25 particles with the image-screened repulsion 1/r − 1/√(r² + 1) in a periodic 2D cell

25 identical classical particles lie in a periodic cell of area 25, which is a 1 : 2 rectangle. They and their images interact by v(r) = 1/r − 1/√(r² + 1). Enclose e₀, the least value of the energy per particle e.

Bounds, including those on the frustration, are rounded outwards (lower ones down, upper ones up). Gaps come from the printed bounds.

The edges are 3.536, 7.071, and the wave exp(2πik·x) with indices (n₁ n₂) has k² = q/50, where q = 4n₁² + n₂². Take Ewald's split v = s + w with s = ∫ exp(−τr²) (1 − exp(−τ)) dτ/√(πτ) over τ > π, and let a hat denote the Fourier transform. Then e = b + ½ Σ s(r) + ½ Σ m ŵ(k). The first sum is over a particle's partners and images, averaged over particles, and the second over k ≠ 0, with m = |Σ exp(2πik·x)|²/625. The constant is b = [ŵ(0) − w(0)]/2 = 1.64042. Both sums are nonnegative, so e₀ ≥ 1.6404.

A Bravais lattice fits if its reciprocal basis has integer indices with determinant ±25. The best found are:
basis | q | first three r (partners) | ½ Σ s | ½ Σ m ŵ | e, at most
(3 −4) (1 7) | 52, 53 | 1.02 (2), 1.03 (2), 1.208 (2) | 0.0215 | 0.0201 | 1.6821
(2 −5) (3 5) | 41, 61 | 0.906 (2), 1.105 (2), 1.414 (2) | 0.0305 | 0.0283 | 1.6993
(1 6) (4 −1) | 40, 65 | 0.894 (2), 1.14 (2), 1.304 (2) | 0.0318 | 0.0294 | 1.7017
(3 −1) (1 8) | 37, 68 | 0.86 (2), 1.166 (2), 1.393 (2) | 0.0387 | 0.0356 | 1.7148
None of 304 numerical descents beats the first.

Following Delsarte and Yudin, move a function g(x) = Σ g_k cos(2πk·x)/25 from the first sum to the second. Both stay nonnegative if g lies below s summed over images and g_k ≥ −ŵ(k), and the bound rises by [g₀ − g(0)]/2. Linear programs find g, and Taylor bounds on boxes prove the inequality. Gaps are relative to the 0.0417 between b and the upper bound. Unused waves have g_k = 0, so their ½ Σ m ŵ is dropped, which is listed for the best trial on the same scale. The relaxed (dual) optimum can give an unused wave an impossible m ≤ −0.002, and the first with k² < 5.5 is named.
q up to | waves | lower bound | gap | dropped | violated | seconds
16 | 24 | 1.6449 | 89% | 48% | m(2 1) = −0.20 | 0.1
32 | 50 | 1.6577 | 59% | 48% | m(0 6) = −0.27 | 0.3
53 | 88 | 1.6661 | 38% | 4.6% | m(2 8) = −0.21 | 0.3
109 | 174 | 1.6785 | 8.6% | under 0.1% | m(2 10) = −0.33 | 0.4
164 | 264 | 1.6793 | 6.7% | under 0.1% | m(6 5) = −0.078 | 1.0
245 | 388 | 1.6793 | 6.7% | under 0.1% | m(8 1) = −0.10 | 0.7
So 1.6793 ≤ e₀ ≤ 1.6821.

Some waves of the best certificate, with m averaged over those related by symmetry (uncertified; 0 means zero within the solvers' tolerance):
indices | number | q | k | ŵ | ŵ + g_k | m, relaxed | m, trial
(0 1) | 2 | 1 | 0.141 | 2.21 | 2.26 | 0 | 0
(0 2) | 2 | 4 | 0.283 | 1.10 | 1.13 | 0 | 0
(1 0) | 2 | 4 | 0.283 | 1.10 | 1.13 | 0 | 0
(1 6) | 4 | 40 | 0.894 | 0.0251 | 0.00934 | 0 | 0
(3 2) | 4 | 40 | 0.894 | 0.0251 | 0.00698 | 0 | 0
(2 5) | 4 | 41 | 0.906 | 0.0231 | 0.00720 | 0 | 0
(3 3) | 4 | 45 | 0.949 | 0.0166 | 0.0023 | 0 | 0
(0 7) | 2 | 49 | 0.990 | 0.0120 | 0.0022 | 0 | 0
(2 6) | 4 | 52 | 1.020 | 0.00948 | 0 | 0.24 | 0
(3 4) | 4 | 52 | 1.020 | 0.00948 | 0 | 0.31 | 0.50
(1 7) | 4 | 53 | 1.030 | 0.00875 | 0 | 0.13 | 0.50
(3 5) | 4 | 61 | 1.105 | 0.00469 | 0 | 0.12 | 0
(0 8) | 2 | 64 | 1.131 | 0.00372 | 0 | 0.35 | 0
(4 0) | 2 | 64 | 1.131 | 0.00372 | 0 | 0.15 | 0
(2 7) | 4 | 65 | 1.140 | 0.00345 | 0 | 0.19 | 0
(4 1) | 4 | 65 | 1.140 | 0.00345 | 0 | 0.24 | 0
(1 8) | 4 | 68 | 1.166 | 0.00274 | 0.00017 | 0 | 0
(4 2) | 4 | 68 | 1.166 | 0.00274 | 0 | 0.050 | 0
(3 6) | 4 | 72 | 1.200 | 0.00203 | 0.00092 | 0 | 0
(4 3) | 4 | 73 | 1.208 | 0.00188 | 0.00020 | 0 | 0.50
(2 11) | 4 | 137 | 1.655 | 1.90×10⁻⁵ | 0.00046 | 0 | 0.50
Over all waves, and from unrounded values, the trial's ½ Σ (ŵ + g_k) m is 26% of the gap, with 17% from (2 11), and its pairs' s − g is the rest.

The infinite triangular crystal has e = 1.677798. This cell provably frustrates it, by between 0.0015 and 0.0044 per particle.